Anticommutation bounds for the Kitaev model on a pair of 8-rings joined by one bond

With Pauli matrices X, Y, Z on 16 sites, H is the sum of
3XᵢXⱼ on i–j = 1–8, 2–3, 9–16, 13–14
YᵢYⱼ on i–j = 1–9, 4–5, 6–7, 10–11, 12–13, 14–15
ZᵢZⱼ on i–j = 1–2, 3–4, 5–6, 7–8, 9–10, 11–12, 15–16
Bound its lowest eigenvalue E₀.

Bounds are rounded outwards (lower ones down, upper ones up). Percentages come from the printed bounds.

The 17 terms alone give E₀ ≥ −4×3 − 13×1 = −25. If strings P anticommute in pairs, (Σ cP)² = Σ c². Split H into such groups, and add up their minima:
  3X₁X₈ + Z₁Z₂ ≥ −√10
  3X₂X₃ + Z₃Z₄ ≥ −√10
  3X₉X₁₆ + Y₁Y₉ + Z₉Z₁₀ ≥ −√11
  3X₁₃X₁₄ + Y₁₂Y₁₃ ≥ −√10
  Y₄Y₅ + Z₅Z₆ ≥ −√2
  Y₆Y₇ + Z₇Z₈ ≥ −√2
  Y₁₀Y₁₁ + Z₁₁Z₁₂ ≥ −√2
  Y₁₄Y₁₅ + Z₁₅Z₁₆ ≥ −√2
So E₀ ≥ −3×√10 − √11 − 4×√2 ≥ −18.461.

Halving some terms between two groups does better:
  1.5X₁X₈ + 0.5Y₁Y₉ + Z₁Z₂ ≥ −√3.5
  1.5X₁X₈ + Z₇Z₈ ≥ −√3.25
  3X₂X₃ + Z₃Z₄ ≥ −√10
  1.5X₉X₁₆ + 0.5Y₁Y₉ + Z₉Z₁₀ ≥ −√3.5
  1.5X₉X₁₆ + Z₁₅Z₁₆ ≥ −√3.25
  1.5X₁₃X₁₄ + Y₁₂Y₁₃ ≥ −√3.25
  1.5X₁₃X₁₄ + Y₁₄Y₁₅ ≥ −√3.25
  Y₄Y₅ + 0.5Z₅Z₆ ≥ −√1.25
  Y₆Y₇ + 0.5Z₅Z₆ ≥ −√1.25
  Y₁₀Y₁₁ + Z₁₁Z₁₂ ≥ −√2
So E₀ ≥ −2×√3.5 − 4×√3.25 − √10 − 2×√1.25 − √2 ≥ −17.766.

From above, take a stabilizer state with X₁X₈ = X₂X₃ = X₉X₁₆ = X₁₃X₁₄ = Y₄Y₅ = Y₆Y₇ = Y₁₀Y₁₁ = −1. The other 10 terms average 0, as each anticommutes with one of these (Y₁Y₉ with X₁X₈, Y₁₂Y₁₃ with X₁₃X₁₄, Y₁₄Y₁₅ with X₁₃X₁₄, Z₁Z₂ with X₁X₈, Z₃Z₄ with X₂X₃, Z₅Z₆ with Y₄Y₅, Z₇Z₈ with X₁X₈, Z₉Z₁₀ with X₉X₁₆, …). So E₀ ≤ −4×3 − 3×1 = −15.

A Lanczos vector on 65,536 states certifies E₀ ≤ −17.08786. Relative to that upper bound, the groups are 4.0% off and the stabilizer state 12%. A moment bound minimizes ⟨H⟩ requiring only ⟨O†O⟩ ≥ 0, for O in the span of 1 and:
  the 48 single Paulis (17 moments after symmetry): no gain over −25
  the 17 terms, knowing only which anticommute (Lovász): E₀ ≥ −17.722, 3.7% off
  the terms, with their true products (133 moments): E₀ ≥ −17.722, 3.7% off
  + all strings on a site or bond (157 moments, 0.1 s): E₀ ≥ −17.722, 3.7% off
  + products of touching terms (289 moments, 0.1 s): E₀ ≥ −17.112, 0.14% off
  + products of any two terms (1749 moments, 3 s): E₀ ≥ −17.08788, <0.001% off

Uncertified means of each type of term:
term | Lovász | last relaxation | a ground state
XX | −0.858 | −0.901 | −0.901
YY | −0.640 | −0.567 | −0.567
ZZ | −0.512 | −0.411 | −0.411